Ground state of 4 logarithmic charges on the half-line x > −6 beside 2 fixed charges

4 classical unit charges move on the half-line x > −6, with the pair energy −ln|x − x′|. Each also has the energy U(x) = x − 3 ln|x + 6| − 3 ln|x|, from a uniform field, a charge 3 fixed at −6 and a charge 3 fixed at 0. Find the lowest energy E₀, and how many charges lie on each side of 0.

Bounds, including the cost of any other n, are rounded outwards (lower ones down, upper ones up). Gaps come from the printed bounds.

With the order fixed, and the number n of charges left of 0, every term is convex, so the energy lies above its tangent plane and a stationary point is that sector's minimum. Following Stieltjes, let y = Π(x − x_i). The force on x_i from the other mobile charges is y″/(2y′), and must equal U′ = 1 − 3/(x + 6) − 3/x. So (x² + 6x)y″ + (−2x² + 36)y′ vanishes at all 4 zeros of y, and is a multiple of y. The leading power fixes the factor as −8x + λ, with λ still free.

Moving −8xy to the left leaves a tridiagonal eigenvalue problem for λ:
1 ↦ 8x
x ↦ 6x² + 36
x² ↦ 4x³ + 2x² + 84x
x³ ↦ 2x⁴ + 6x³ + 144x²
x⁴ ↦ 12x⁴ + 216x³
The leading minors of λ minus this matrix, by the three-term recursion, are
λ
λ² − 288
λ³ − 2λ² − 792λ + 576
λ⁴ − 8λ³ − 1356λ² + 5328λ + 162432
λ⁵ − 20λ⁴ − 1692λ³ + 22464λ² + 440640λ − 2198016

The last has 5 real roots. Each gives a y with a different n, as isolating its zeros in interval arithmetic shows, so every sector is covered. Σx and E use the unrounded zeros.
λ | Σx | zeros | n | E, at least
−34.974 | 23.487 | 2.065, 4.085, 6.769, 10.568 | 0 | −33.5633
−14.78 | 13.39 | −4.482, 2.869, 5.592, 9.412 | 1 | −40.6740
4.352 | 3.824 | −4.849, −3.598, 4.169, 8.102 | 2 | −44.1239
23.093 | −5.546 | −5.053, −4.092, −2.816, 6.415 | 3 | −44.144102
42.31 | −15.155 | −5.193, −4.397, −3.393, −2.171 | 4 | −40.6744
Each sector attains its E, so −44.144102 ≤ E₀ ≤ −44.144101, with n = 3. Any other n costs at least 0.020 more. For n = 3, y ≈ x⁴ + 5.546x³ − 30.30x² − 239.6x − 373.6.

Cluster bounds, for comparison. Averaging over all subsets of m charges, E is 12/(m(m − 1)) times the mean energy of a subset in the weaker field tU, with t = (m − 1)/3. The same equation gives a subset's minimum. The last column is the gap per pair, relative to the unit coupling.
m | t | best positions | minimum | factor | lower bound | gap
2 | 1/3 | −4.463, 6.29 | −8.03959 | 6 | −48.238 | 68%
3 | 2/3 | −4.887, −3.306, 6.384 | −22.85859 | 2 | −45.718 | 26%